Cutting planes from counting electrons and coupling spins: 10 electrons in 8 orbitals of CuCl(CO)

CuCl(CO), bent to 120°. It lies in the xy plane. We keep 10 electrons in 8 localized RHF/def2-SVP orbitals, and freeze the other 50. Filled in the mean field: 1 = sp(C), 2 = d(Cu), 3 = p(Cl), 4 = p′(Cl), 5 = pz(Cl). Empty: 6 = s(Cu), 7 = outer πz(Cu–Cl), 8 = outer π(Cu–Cl). Outer orbitals lie beyond the valence shells.

H = Σ h_pq E_pq + ½ Σ (pq|rs)(E_pq E_rs − δ_qr E_ps), where E_pq = a_p†a_q + b_p†b_q, and a and b annihilate up and down electrons. Our bounds are for this finite model, defined by these rounded integrals, with h_pq = h_qp, (pq|rs) = (qp|rs) = (rs|pq) and all others zero. Repulsion integrals under 6 were replaced by their mean field. All energies are in millihartree.
h11 = −3220, h22 = −3835, h33 = −3572, h44 = −3469, h55 = −3465, h66 = −2520, h77 = −2695, h88 = −2706, h12 = 90, h13 = −66, h14 = 16, h16 = 54, h18 = 10, h23 = 4, h24 = 1, h26 = 122, h28 = −27, h36 = 106, h38 = 24, h46 = 69, h48 = 2, h57 = 30, h68 = −24
(11|11) = 642, (11|22) = 377, (11|33) = 189, (11|44) = 177, (11|55) = 176, (11|66) = 292, (11|77) = 190, (11|88) = 196, (22|22) = 997, (22|33) = 278, (22|44) = 242, (22|55) = 242, (22|66) = 370, (22|77) = 278, (22|88) = 282, (33|33) = 488, (33|44) = 445, (33|55) = 444, (33|66) = 250, (33|77) = 480, (33|88) = 482, (44|44) = 511, (44|55) = 454, (44|66) = 237, (44|77) = 447, (44|88) = 490, (55|55) = 509, (55|66) = 237, (55|77) = 488, (55|88) = 448, (66|66) = 279, (66|77) = 250, (66|88) = 252, (77|77) = 524, (77|88) = 475, (88|88) = 526
(12|12) = 7, (16|16) = 34, (26|26) = 14, (34|34) = 28, (35|35) = 28, (36|36) = 23, (37|37) = 77, (38|38) = 78, (45|45) = 28, (46|46) = 8, (47|47) = 12, (48|48) = 82, (56|56) = 6, (57|57) = 84, (58|58) = 12, (67|67) = 9, (68|68) = 10, (78|78) = 25
(11|12) = −26, (11|16) = −95, (11|18) = 30, (11|36) = 20, (11|38) = −12, (11|48) = 22, (11|57) = 22, (11|68) = −29, (22|13) = 11, (22|23) = −8, (22|26) = −68, (22|28) = 27, (22|36) = 42, (22|46) = 7, (22|48) = 44, (22|57) = 45, (22|68) = −12, (33|16) = 7, (33|18) = −7, (33|26) = −9, (33|36) = −49, (33|46) = −15, (33|48) = −30, (33|57) = −35, (33|68) = 12, (44|16) = 6, (44|18) = −7, (44|26) = −7, (44|36) = −46, (44|46) = −20, (44|48) = −31, (44|57) = −33, (44|68) = 12, (55|16) = 7, (55|18) = −6, (55|26) = −6, (55|36) = −45, (55|46) = −17, (55|48) = −26, (55|57) = −37, (55|68) = 11, (66|16) = −6, (66|26) = −11, (66|36) = 13, (66|38) = 8, (66|48) = 23, (66|57) = 22, (77|16) = 8, (77|18) = −6, (77|26) = −7, (77|36) = −46, (77|46) = −15, (77|48) = −38, (77|57) = −54, (77|68) = 12, (88|18) = −7, (88|26) = −10, (88|36) = −47, (88|38) = −8, (88|46) = −18, (88|48) = −46, (88|57) = −42, (88|68) = 14
(12|16) = 8, (16|18) = −10, (16|68) = 6, (34|38) = −8, (35|37) = −8, (36|38) = 6, (36|46) = 6, (36|48) = 14, (36|57) = 15, (38|48) = 6, (38|68) = −7, (45|78) = 21, (47|58) = 12, (48|57) = 60, (48|68) = −6

How far can a lower bound on the energy E of the lowest singlet be raised by linear inequalities that can be derived by hand, with no new matrix conditions? The variational 2-RDM (two-electron reduced density matrix) lower bound, or bootstrap, is a semidefinite program. Its unknowns are the one- and two-body moments (expectation values), and it minimizes ⟨H⟩ under conditions that the true state meets. The moments that it finds, the minimizer, need not be those of any state. They can be taken real, and averaged over spin rotations and the changes of orbitals' signs that leave H unchanged. We start with the sum rules ⟨N⟩ = 10, ⟨E_pq N⟩ = 10⟨E_pq⟩ and ⟨S²⟩ = 0, and with ⟨O†O⟩ ≥ 0 for every O that removes two electrons (the P condition), adds two (Q) or moves one (G). At each step we try several further conditions, and keep the cheapest that gains at least two thirds as much as the best.

For orbital 1, say, α1 = a1†a1, β1 = b1†b1, α1′ = 1 − α1, n1 = E11, m1 = 2 − n1, S1 is its spin, and z1, s1 and d1 project on zero, single and double occupation. A configuration lists the number of electrons in each orbital. The upper bound comes from a truncated configuration-interaction (CI) trial state, here multireference CISD (up to two electrons moved from 22222000 or 22211011), at −20082.689. Its main configurations, with their weights rounded down, are 22222000 98.8%, 22211011 0.26%, 22220020 0.17%, 22202002 0.16%, 22022020 0.14%, 22022002 0.14%. We build several such states with the help of full CI, which is affordable here, and pick one with a small error. Full CI also guides the search, by showing how much is left to gain. Numbers are computed in floating point unless they are called proved. Proved bounds are rounded outwards. Unproved energies and gains can be off by 1 in their last digit, as we round them so that they add up. Working uses the printed numbers, an expectation value given without working uses the unrounded moments, and a 0 may be a small number rounded.

Step 1. P, Q and G give −20085.819, which leaves a gap of 3.130. We show a few of the moments, rounded, in units of 10⁻⁴. We mostly pick ones that differ a lot from the trial state's, or that a test below depends on.
moment | meaning | trial state | minimizer
d7 | outer πz(Cu–Cl) doubly occupied | 33 | 45
n6 | electrons in s(Cu) | 36 | 99
m3m5 | holes in p(Cl) times holes in pz(Cl) | 4 | 76
m3n6 | holes in p(Cl) times electrons in s(Cu) | 32 | 144
S4·S7 | spin correlation of p′(Cl) and outer πz(Cu–Cl) | 5 | 13
S5·S7 | spin correlation of pz(Cl) and outer πz(Cu–Cl) | −21 | −18
E74E85 | electrons from p′(Cl) to outer πz(Cu–Cl) and from pz(Cl) to outer π(Cu–Cl) | 273 | −4
Against the trial state, the minimizer changes the terms of H that move no electrons by +3.50. Among the others, it saves most on moving two electrons from p′(Cl) and pz(Cl) to outer πz(Cu–Cl) and outer π(Cu–Cl) (−1.39), then a pair from p′(Cl) to outer π(Cu–Cl) (−1.18), then a pair from p(Cl) to outer πz(Cu–Cl) (−1.09).
With K = n6 + n7 + n8 electrons excited, ⟨K(K − 1)⟩/⟨K⟩ would be 1 for double excitations alone. It is 1.00 in the trial state and 2.41 in the minimizer, whose excitations come in larger bunches.

To find the numbered tests, we scan thousands of simple inequalities at the minimizer, and pick a few that it breaks, favouring short ones with a large estimated gain.

(1) X = β5′ + α7 − β7 takes integer values, so X(X − 1) ≥ 0.
⟨½X(X − 1)⟩ = ⟨β7 + β5′α7 − β5′β7 − α7β7⟩ = 52 + 36 − 48 − 45 = −5, which is impossible. The trial state gives 1.2. Mixing in 5/6.2 ≈ 81% of the trial state would repair it, so alone it can close at most that much of the gap.

(2) W = 2 S5·S7 − S4·S7 vanishes unless outer πz(Cu–Cl) has an unpaired electron. If only orbital 5 has one too, W ≥ −3/2, and if only 4 has, W ≥ −¼. If both have, W is ¼ in the quartet and −¼ ± ½√7 in the doublets. So, rounding down, W ≥ −(13/8) s7.
⟨(13/8) s7 + 2 S5·S7 − S4·S7⟩ = (13/8)(14) + 2(−18) − 13 = −26.25, which is impossible. The trial state gives 2.5.

(3) An orbital that is empty or doubly occupied acts as a spin ½ (Anderson's pseudospin), which adding a pair flips. W = ¼[(n3 − 1)(n5 − 1) + (E35² + E53²)] is a product of the pseudospins of p(Cl) and pz(Cl). It is ¼ or −¾ if neither is singly occupied, and otherwise 0. So W ≤ ¼(1 − s5).
⟨¼(1 − s5) − W⟩ = ⟨¼ m3 + ½ z5 − ¼ m3m5 − ½ E53²⟩ = ¼(95) + ½(25) − ¼(76) − ½(42) = −3.75, which is impossible. The trial state gives 9. So alone it can close at most 3.75/12.75 ≈ 29% of the gap.

A condition's cost is its number of Lagrange multipliers: one for an equation or inequality, and r(r + 1)/2 for each spin block with r rows, which makes 6304 for P, Q and G. Its gain is the rise in the bound when we add it and solve again.
condition | cost | gain
(1) alone | 1 | 0.224
(2) alone | 1 | 0.401
(3) alone | 1 | 0.016
(1), (2) and (3) | 3 | 0.401
(1) for every choice of orbitals | 56 | 0.415
(3) for every choice of orbitals | 56 | 0.027
(2) for every choice of orbitals | 336 | 0.752
We keep (2) for every choice of orbitals, and the gap falls to 2.378.

Step 2. The unit is now 10⁻⁵.
moment | meaning | trial state | minimizer
d7 | outer πz(Cu–Cl) doubly occupied | 334 | 408
n6 | electrons in s(Cu) | 356 | 834
m5n7 | holes in pz(Cl) times electrons in outer πz(Cu–Cl) | 1032 | 1591
S5·S8 | spin correlation of pz(Cl) and outer π(Cu–Cl) | 49 | 108
E74E85 | electrons from p′(Cl) to outer πz(Cu–Cl) and from pz(Cl) to outer π(Cu–Cl) | 2728 | −691
⟨K(K − 1)⟩/⟨K⟩ is 2.29, against 1.00 in the trial state.

(4) X = n7 − m5, the electrons in pz(Cl) and outer πz(Cu–Cl) less 2, takes integer values, so X² ≥ X.
⟨X⟩ = ⟨n7 − m5⟩ = 1027 − 885 = 142
⟨X²⟩ = ⟨m5 + n7 + 2 z5 + 2 d7 − 2 m5n7⟩ = 885 + 1027 + 2(269) + 2(408) − 2(1591) = 84
⟨½X(X − 1)⟩ = ½(84) − ½(142) = −29, which is impossible. The trial state gives 169. So alone it can close at most 29/198 ≈ 15% of the gap.

(5) The spin of outer πz(Cu–Cl) can't pair fully with pz(Cl) and outer π(Cu–Cl) at once. They have spin j ≤ 1, and its product with a spin ½ is at least −(j + 1)/2. So S7·(S5 + S8) ≥ −s7.
⟨s7 + S5·S7 + S7·S8⟩ = 210 + (−134) + (−120) = −44, which is impossible. The trial state gives 28. So alone it can close at most 44/72 ≈ 61% of the gap.

(6) The spin of pz(Cl) can couple to outer π(Cu–Cl) only while that holds one electron, and S5·S8 is −¾ in a singlet and ¼ in a triplet. So S5·S8 ≤ ¼ s8.
⟨¼ s8 − S5·S8⟩ = ¼(222) − 108 = −52.5, which is impossible. The trial state gives 29.5. So alone it can close at most 52.5/82 ≈ 64% of the gap.

condition | cost | gain
(4) alone | 1 | 0.007
(5) alone | 1 | 0.021
(6) alone | 1 | 0.030
(1) alone | 1 | 0.000
(4), (5) and (6) | 3 | 0.041
(4) for every choice of orbitals | 28 | 0.007
(6) for every choice of orbitals | 56 | 0.052
(1) for every choice of orbitals | 56 | 0.000
(5) for every choice of orbitals | 168 | 0.024
The last addition has cut the gain of (1) from 0.224 to 0.000. We keep (4), (5) and (6), and the gap falls to 2.337.

Step 3.
moment | meaning | trial state | minimizer
d7 | outer πz(Cu–Cl) doubly occupied | 334 | 402
d8 | outer π(Cu–Cl) doubly occupied | 321 | 396
n6 | electrons in s(Cu) | 356 | 817
n6n8 | electrons in s(Cu) times electrons in outer π(Cu–Cl) | 45 | 709
E74E85 | electrons from p′(Cl) to outer πz(Cu–Cl) and from pz(Cl) to outer π(Cu–Cl) | 2728 | −142
⟨K(K − 1)⟩/⟨K⟩ is 2.26, against 1.00 in the trial state.

(7) The spin of outer π(Cu–Cl) can't pair fully with p′(Cl) and outer πz(Cu–Cl) at once. They have spin j ≤ 1. So S8·(S4 + S7) ≥ −s8.
⟨s8 + S4·S8 + S7·S8⟩ = 209 + (−144) + (−94) = −29, which is impossible. The trial state gives 38. So alone it can close at most 29/67 ≈ 43% of the gap.

(8) W = S5·S7 − S4·S7 vanishes unless outer πz(Cu–Cl) has an unpaired electron. If only orbital 5 has one too, W ≥ −¾, and if only 4 has, W ≥ −¼. If both have, W is 0 in the quartet and ±½√3 in the doublets. So, rounding down, W ≥ −⅞ s7.
⟨⅞ s7 + S5·S7 − S4·S7⟩ = ⅞(232) + (−138) − 101 = −36, which is impossible. The trial state gives 7.1. So alone it can close at most 36/43.1 ≈ 84% of the gap.

A triangle inequality says that the probabilities of an occupation pattern on three spin orbitals and of its opposite have a nonnegative sum.
condition | cost | gain
(7) alone | 1 | 0.015
(8) alone | 1 | 0.039
(1) alone | 1 | 0.000
(1) for every choice of orbitals | 56 | 0.000
(7) for every choice of orbitals | 168 | 0.015
(8) for every choice of orbitals | 336 | 0.070
all triangle inequalities | 1120 | 0.014
We keep (8) for every choice of orbitals, and the gap falls to 2.267.

One more scan finds no promising inequality that differs much from the earlier tests, so we stop.

Erdahl's T1 condition is ⟨O†O + OO†⟩ ≥ 0 for any sum O of products of three annihilators. The three-body terms cancel. T2 is like T1, but for products of a creator followed by two annihilators. T2′ extends T2 by letting each of its two squares add its own single annihilators, on any of the same orbitals, to O.
These three additions cost 675, and close 28% of the gap. Leaving out each addition in turn would lose 0.004, 0.003 and 0.070. For comparison, P, Q and G would leave 0.629 with all of T1 at a cost of 15792, or 0.084 with all of T2′ at a cost of 164856. On top of all of T2′, our inequalities would add next to nothing.

For the conditions that we kept, the Lagrange multipliers write H as a constant plus terms with nonnegative expectation values (a sum-of-squares certificate, too long to print). Rounding them and the trial state, checking in exact arithmetic and rounding the result outwards proves −20084.957 ≤ E ≤ −20082.688.
Evaluating the certificate in the trial state shows where the remaining gap is, rounded so as to add up: 0.302 in P, 0.548 in Q, 1.223 in G, 0.029 in (2) for every choice of orbitals, 0.062 in (4), (5) and (6) and 0.103 in (8) for every choice of orbitals. Full CI gives −20082.762, so 0.073 of the gap is the trial state's own error.